A two-dimensional donor in a disc with a magnetic field and a Neumann wall: local-energy bounds

In effective atomic units, H = ½(−i∇ + A)² − 1/r acts in the 2D continuum region r < 8, with ∂ψ/∂r = 0 at r = 8. The vector potential A_φ = 0.05r describes a uniform field B = 0.1. States go as e^(imφ). Bound E, the lowest level with m = −1, from both sides. Levels are counted within that sector.

Bounds are rounded outwards (lower ones down, upper ones up). Gaps come from the printed numbers.

Here ½(m/r + A_φ)² = 0.5/r² − 0.05 + 0.00125r².

Put r = 8x and write the radial function as r f(x). On 0 < x < 1,
  Hf = [−25x f″ − 75f′ − (400 + 160x − 256x³)f]/(3200x).
The boundary condition is f′(1) = −f(1). If f > 0 inside, E lies between the extremes of the local energy e = Hf/f (Barta). For e to stay finite, f needs f′(0) = −(16/3)f(0) (the cusp).

For f = a₀ + a₁x + a₂x² that means 16a₀ + 3a₁ = 0 and a₀ + 2a₁ + 3a₂ = 0, so f = 9 − 48x + 29x². It has a zero between 0 and 1/2, since f(1/2) = −31/4, and gives no bound.

Degree 7 allows:
  f = 132 − 704x + 1802x² − 2832x³ + 2889x⁴ − 1868x⁵ + 695x⁶ − 113x⁷,
  f′ = −704 + 3604x − 8496x² + 11556x³ − 9340x⁴ + 4170x⁵ − 791x⁶,
  f″ = 3604 − 16992x + 34668x² − 37360x³ + 20850x⁴ − 4746x⁵,
  3200x·Hf = −99920x + 453840x² − 855128x³ + 751796x⁴ − 87728x⁵ − 526137x⁶ + 673584x⁷ − 460128x⁸ + 177920x⁹ − 28928x¹⁰,
  e = (−99920 + 453840x − 855128x² + 751796x³ − 87728x⁴ − 526137x⁵ + 673584x⁶ − 460128x⁷ + 177920x⁸ − 28928x⁹)/(422400 − 2252800x + 5766400x² − 9062400x³ + 9244800x⁴ − 5977600x⁵ + 2224000x⁶ − 361600x⁷).
Expand both polynomials in x^j(1 − x)^(9 − j):
j | numerator | denominator | ratio
0 | −99920 | 422400 | −0.2366
1 | −445440 | 1548800 | −0.2876
2 | −821528 | 2950400 | −0.2784
3 | −919860 | 3705600 | −0.2482
4 | −709520 | 3030400 | −0.2341
5 | −438437 | 1660800 | −0.2640
6 | −180044 | 662400 | −0.2718
7 | −43826 | 179200 | −0.2446
8 | −8452 | 32000 | −0.2641
9 | −829 | 3200 | −0.2591
The denominators are positive, so f has no other zero and e is a weighted mean of the ratios. Rows 1 and 4, rounded outwards, prove −0.2877 ≤ E ≤ −0.2341. Subdivision sharpens that to −0.2661 ≤ E ≤ −0.2365, with e least near x = 0.30.

The next level in the sector is Δ ≈ 0.170 higher. Polynomials fitted to flatten e about a numerical solution's energy, checked exactly, give:
degree | lower | upper | gap/Δ | seconds
4 | −1.2 | 0.0 | 7.1 | 0.009
6 | −0.277 | −0.235 | 0.25 | 0.01
8 | −0.2625 | −0.2604 | 0.012 | 0.01
10 | −0.261515 | −0.261459 | 3.3e-4 | 0.02
13 | −0.26148704 | −0.26148687 | 1.0e-6 | 0.04

At E ≈ −0.2615 the eigenfunction's series begins 1 − 5.33x + 14.1x² − 24.6x³ + 32.7x⁴ − 35.5x⁵, and f/132 begins 1 − 5.33x + 13.7x² − 21.5x³ + 21.9x⁴ − 14.2x⁵. The printed f of degree 7 has ⟨r⟩ ≈ 2.956, against 2.930 for the eigenfunction (both uncertified). Its bounds are 0.17 Δ apart, while its mean energy is only 1.6e-4 Δ above E (from unrounded values).

The sector's lowest level of H + g/r is concave in g, with slope ⟨1/r⟩. Local-energy bounds put it above −0.256961 at g = 0.01, above −0.266059 at g = −0.01 and below −0.261486 at g = 0. The two chords give 0.4525 ≤ ⟨1/r⟩ ≤ 0.4573.